Tsirelson's bound for a Bell operator with 6 + 4 observables

Hermitian operators Aᵢ on one system and Bⱼ on another all square to 1. Let E₀ be the least mean of H over all such operators and all states. Does the bound for numbers ±1 still hold?
  (a) H = A₁(B₁ + B₂) + A₂(B₁ − B₂ − B₃ − B₄) + A₃(B₁ + B₂ + B₄) + A₄(B₁ − B₄) + A₅(B₂ − B₄) + A₆(B₃ − B₄)
  (b) H = A₁(B₁ + B₂) + A₂(B₁ − B₂ + B₃ + B₄) + A₃(B₁ − B₂ + B₄) + A₄(B₁ + B₄) + A₅(B₂ − B₄) + A₆(B₃ − B₄)
  (c) H = A₁(2B₁ + 3B₂) + A₂(B₁ − B₂ + 3B₃ + 2B₄) + A₃(2B₁ − B₂ + 2B₄) + A₄(2B₁ − 2B₄) + A₅(2B₂ + 3B₄) + A₆(3B₃ + 2B₄)

Bounds are rounded outwards (lower ones down, upper ones up). Percentages come from the rounded numbers as printed.

(a) Write H = Σ AᵢCᵢ. With numbers ±1, the best A's give −Σ|Cᵢ|, and B₁ = 1 loses nothing. The signs of the B's give Σ|Cᵢ| = 7 for ++++, 9 for +++−, 7 for ++−+, 9 for ++−−, 3 for +−++, 7 for +−+−, 7 for +−−+, 7 for +−−−. So classically H ≥ −9.

For operators, with braces for anticommutators,
  C₁² = 2 + {B₁, B₂}
  C₂² = 4 − {B₁, B₂} − {B₁, B₃} − {B₁, B₄} + {B₂, B₃} + {B₂, B₄} + {B₃, B₄}
  C₃² = 3 + {B₁, B₂} + {B₁, B₄} + {B₂, B₄}
  C₄² = 2 − {B₁, B₄}
  C₅² = 2 − {B₂, B₄}
  C₆² = 2 − {B₃, B₄}
Weights are chosen roughly in proportion to 1/√⟨Cᵢ²⟩ at a numerical minimum of ⟨H⟩. The anticommutators cancel or fit into squares: W = 5C₁² + 4C₂² + 5C₃² + 5C₄² + 6C₅² + 6C₆² = 75 + 6{B₁, B₂} − 4{B₁, B₃} − 4{B₁, B₄} + 4{B₂, B₃} + 3{B₂, B₄} − 2{B₃, B₄} = 94 − [(1/3)(4B₁ − 4B₂ + 3B₃ + 2B₄)² + (1/6)(−2B₁ + 2B₂ − B₄)² + (B₁ + B₄)² + (1/2)B₄²] ≤ 94. As ⟨AᵢCᵢ⟩² ≤ ⟨Cᵢ²⟩, Cauchy–Schwarz gives ⟨H⟩² ≤ (1/5 + 1/4 + 1/5 + 1/5 + 1/6 + 1/6)·94 = 3337/30, and E₀ ≥ −10.5468.

In a singlet, spin components along unit vectors a and b have the mean product −a·b, so an Aᵢ along Cᵢ gives minus its length. With Pauli matrices Z and X, take B₁ = Z, B₂ = (4/5)Z + (3/5)X, B₃ = (3/5)Z + (4/5)X, B₄ = −(4/5)Z + (3/5)X. Then
  C₁ = (9/5)Z + (3/5)X, of length 3√10/5
  C₂ = (2/5)Z − 2X, of length 2√26/5
  C₃ = Z + (6/5)X, of length √61/5
  C₄ = (9/5)Z − (3/5)X, of length 3√10/5
  C₅ = (8/5)Z, of length 8/5
  C₆ = (7/5)Z + (1/5)X, of length √2
and ⟨H⟩ = −8/5 − √2 − 6√10/5 − 2√26/5 − √61/5 ≤ −10.4106, which breaks the classical bound.

Hence −10.5468 ≤ E₀ ≤ −10.4106, a gap of 9.7% of the trial state's violation of the classical bound (10.4106 − 9 = 1.4106).

(b) The signs of the B's give Σ|Cᵢ| = 7 for ++++, 7 for +++−, 7 for ++−+, 7 for ++−−, 11 for +−++, 5 for +−+−, 11 for +−−+, 1 for +−−−. So classically H ≥ −11.

For operators,
  C₁² = 2 + {B₁, B₂}
  C₂² = 4 − {B₁, B₂} + {B₁, B₃} + {B₁, B₄} − {B₂, B₃} − {B₂, B₄} + {B₃, B₄}
  C₃² = 3 − {B₁, B₂} + {B₁, B₄} − {B₂, B₄}
  C₄² = 2 + {B₁, B₄}
  C₅² = 2 − {B₂, B₄}
  C₆² = 2 − {B₃, B₄}
Then W = 4C₁² + C₂² + C₃² + 2C₄² + 2C₅² + 3C₆² = 29 + 2{B₁, B₂} + {B₁, B₃} + 4{B₁, B₄} − {B₂, B₃} − 4{B₂, B₄} − 2{B₃, B₄} = 42 − [(−B₁ + B₂ + B₃ + 2B₄)² + (B₁ − B₂ − 2B₄)²] ≤ 42. So ⟨H⟩² ≤ (1/4 + 1 + 1 + 1/2 + 1/2 + 1/3)·42 = 301/2, and E₀ ≥ −√602/2 ≥ −12.2679.

Take B₁ = Z, B₂ = −(3/5)Z − (4/5)X, B₃ = (4/5)Z − (3/5)X, B₄ = (4/5)Z + (3/5)X. Then
  C₁ = (2/5)Z − (4/5)X, of length 2√5/5
  C₂ = (16/5)Z + (4/5)X, of length 4√17/5
  C₃ = (12/5)Z + (7/5)X, of length √193/5
  C₄ = (9/5)Z + (3/5)X, of length 3√10/5
  C₅ = −(7/5)Z − (7/5)X, of length 7√2/5
  C₆ = −(6/5)X, of length 6/5
and ⟨H⟩ ≤ −12.0486, which breaks the classical bound.

Hence −12.2679 ≤ E₀ ≤ −12.0486, a gap of 21% of the trial state's violation of the classical bound (12.0486 − 11 = 1.0486).

(c) The signs of the B's give Σ|Cᵢ| = 23 for ++++, 13 for +++−, 15 for ++−+, 21 for ++−−, 19 for +−++, 15 for +−+−, 9 for +−−+, 19 for +−−−. So classically H ≥ −23.

For operators,
  C₁² = 13 + 6{B₁, B₂}
  C₂² = 15 − {B₁, B₂} + 3{B₁, B₃} + 2{B₁, B₄} − 3{B₂, B₃} − 2{B₂, B₄} + 6{B₃, B₄}
  C₃² = 9 − 2{B₁, B₂} + 4{B₁, B₄} − 2{B₂, B₄}
  C₄² = 8 − 4{B₁, B₄}
  C₅² = 13 + 6{B₂, B₄}
  C₆² = 13 + 6{B₃, B₄}
Then W = 2C₁² + 2C₂² + 4C₃² + 6C₄² + 3C₅² + 2C₆² = 205 + 2{B₁, B₂} + 6{B₁, B₃} − 4{B₁, B₄} − 6{B₂, B₃} + 6{B₂, B₄} + 24{B₃, B₄} = 261 − [2(−B₁ + B₂ + 3B₃ − 3B₄)² + 2(B₁ − B₄)² + 6(B₃ − B₄)²] ≤ 261. So ⟨H⟩² ≤ (1/2 + 1/2 + 1/4 + 1/6 + 1/3 + 1/2)·261 = 2349/4, and E₀ ≥ −9√29/2 ≥ −24.2333.

Take B₁ = Z, B₂ = Z, B₃ = (1/2)Z + (√3/2)X, B₄ = (1/2)Z + (√3/2)X. Then
  C₁ = 5Z, of length 5
  C₂ = (5/2)Z + (5√3/2)X, of length 5
  C₃ = 2Z + √3 X, of length √7
  C₄ = Z − √3 X, of length 2
  C₅ = (7/2)Z + (3√3/2)X, of length √19
  C₆ = (5/2)Z + (5√3/2)X, of length 5
and ⟨H⟩ = −17 − √7 − √19 ≤ −24.0046, which breaks the classical bound.

Hence −24.2333 ≤ E₀ ≤ −24.0046, a gap of 23% of the trial state's violation of the classical bound (24.0046 − 23 = 1.0046).